Testing a local energy checked on a grid for a linear rotor in an axial field

(a) A linear rotor has H = L² + V with V = 6 cos θ − 2 cos²θ, in units of its rotational constant. E₀ is its lowest energy with L_z = 1. Writing ψ = f(θ) sin θ e^(iϕ) turns H into −∇² + V on f, where ∇²f = f″ + 3f′ cot θ, with weight sin³θ, and V gains the constant 2. With c = cos θ ∈ [−1, 1] and the constant 2 included, V = −2c² + 6c + 2. Let C be the least value of Hξ/ξ at c = −1/2, 0 and 1/2, where ξ > 0 stands for f and has −ξ′/ξ = (−c − 1) sin θ. Prove or refute the claim E₀ ≥ C.
(b) As in (a), with V = 6 cos θ − 4 cos²θ (which becomes −4c² + 6c + 2).

Bounds are rounded outwards (lower ones down, upper ones up), and in the proof C is rounded towards E₀. Gaps and percentages come from the rounded numbers as printed.

(a) The local energy is −2c² + 6c + 2 + (−5c² − 4c + 1) − (−c⁴ − 2c³ + 2c + 1) = c⁴ + 2c³ − 7c² + 2, with the values
  c = −1/2: 1/16 − 1/4 − 7/4 + 2 = 1/16
  c = 0: 2
  c = 1/2: 1/16 + 1/4 − 7/4 + 2 = 9/16
so C = 1/16 > 0.062. But as c → −1 it tends to 1 − 2 − 7 + 2 = −6, which is lower, so Barta's inequality with ξ does not give C.

Take f = 1 − 2c + c², so that f′ = (2 − 2c) sin θ. Averaging over the normalized measure, ⟨cⁿ⁺²⟩/⟨cⁿ⟩ = (n + 1)/(n + 5) and odd moments vanish, so ⟨c²⟩ = 1/5, ⟨c⁴⟩ = 3/35 and ⟨c⁶⟩ = 1/21. Then
  norm = ⟨c⁴ − 4c³ + 6c² − 4c + 1⟩ = 3/35 + 6/5 + 1 = 16/7
  kinetic = ⟨−4c⁴ + 8c³ − 8c + 4⟩ = −12/35 + 4 = 128/35
  potential = ⟨−2c⁶ + 14c⁵ − 34c⁴ + 36c³ − 14c² − 2c + 2⟩ = −2/21 − 102/35 − 14/5 + 2 = −80/21
and E₀ ≤ (128/35 − 80/21)/(16/7) = −1/15 < −0.066. That is less than C, so the claim is false.

A valid lower bound. For real W(θ), integrating ‖f′ + Wf‖² by parts gives H = A†A + U, with A = d/dθ + W and U = V + div W − W², where div W = W′ + 3W cot θ. As A†A ≥ 0, E₀ ≥ inf U, and a number lies under U if the difference can be written with no negative term. With W = a sin θ, U = (a² − 2)c² + (4a + 6)c + 2 − a², and inf U is largest near a = −1.46. For W = −(22/15) sin θ,
  div W = −88c/15 and W² = 484/225 − 484c²/225
  U = 34c²/225 + 2c/15 − 34/225
  U + 163/900 = 34c²/225 + 2c/15 + 3/100 = (34/225)(c + 15/34)² + 1/1700 ≥ 0
so E₀ ≥ −163/900 > −0.182.

So −0.182 ≤ E₀ ≤ −0.066, a gap of 1.5% of the height above the bottom of the well (7.84). Numerically (uncertified) E₀ ≈ −0.1635. On the same scale the lower bound misses it by 0.24%, and the upper by 1.2%. C = 0.0625 lies above the numerical E₀ by 2.9% of that scale.

(b) The local energy is −4c² + 6c + 2 + (−5c² − 4c + 1) − (−c⁴ − 2c³ + 2c + 1) = c⁴ + 2c³ − 9c² + 2, with the values
  c = −1/2: 1/16 − 1/4 − 9/4 + 2 = −7/16
  c = 0: 2
  c = 1/2: 1/16 + 1/4 − 9/4 + 2 = 1/16
so C = −7/16 > −0.438. But as c → −1 it tends to 1 − 2 − 9 + 2 = −8, which is lower, so Barta's inequality with ξ does not give C.

Take f = 1 − 2c + 2c², so that f′ = (2 − 4c) sin θ. Averaging over the normalized measure, ⟨cⁿ⁺²⟩/⟨cⁿ⟩ = (n + 1)/(n + 5) and odd moments vanish, so ⟨c²⟩ = 1/5, ⟨c⁴⟩ = 3/35 and ⟨c⁶⟩ = 1/21. Then
  norm = ⟨4c⁴ − 8c³ + 8c² − 4c + 1⟩ = 12/35 + 8/5 + 1 = 103/35
  kinetic = ⟨−16c⁴ + 16c³ + 12c² − 16c + 4⟩ = −48/35 + 12/5 + 4 = 176/35
  potential = ⟨−16c⁶ + 56c⁵ − 72c⁴ + 48c³ − 12c² − 2c + 2⟩ = −16/21 − 216/35 − 12/5 + 2 = −22/3
and E₀ ≤ (176/35 − 22/3)/(103/35) = −242/309 < −0.783. That is less than C, so the claim is false.

A valid lower bound. With W = (bc + a) sin θ, U = b²c⁴ + 2abc³ + (a² − b² + 5b − 4)c² + (−2ab + 4a + 6)c − a² − b + 2, and inf U is largest near a = −1.54 and b = 0.287. For W = (3c/10 − 31/20) sin θ,
  div W = 3c²/2 − 31c/5 − 3/10 and W² = −9c⁴/100 + 93c³/100 − 37c²/16 − 93c/100 + 961/400
  U = 9c⁴/100 − 93c³/100 − 3c²/16 + 73c/100 − 281/400
  U + 1 = (1 − c)[(c + 1/2)²(21/100 − 9c/100) + (18/25)(c + 7/12)²] ≥ 0
so E₀ ≥ −1.

So −1.000 ≤ E₀ ≤ −0.783, a gap of 2.4% of the height above the bottom of the well (9.11). Numerically (uncertified) E₀ ≈ −0.8861. On the same scale the lower bound misses it by 1.3%, and the upper by 1.1%. C = −0.4375 lies above the numerical E₀ by 4.9% of that scale.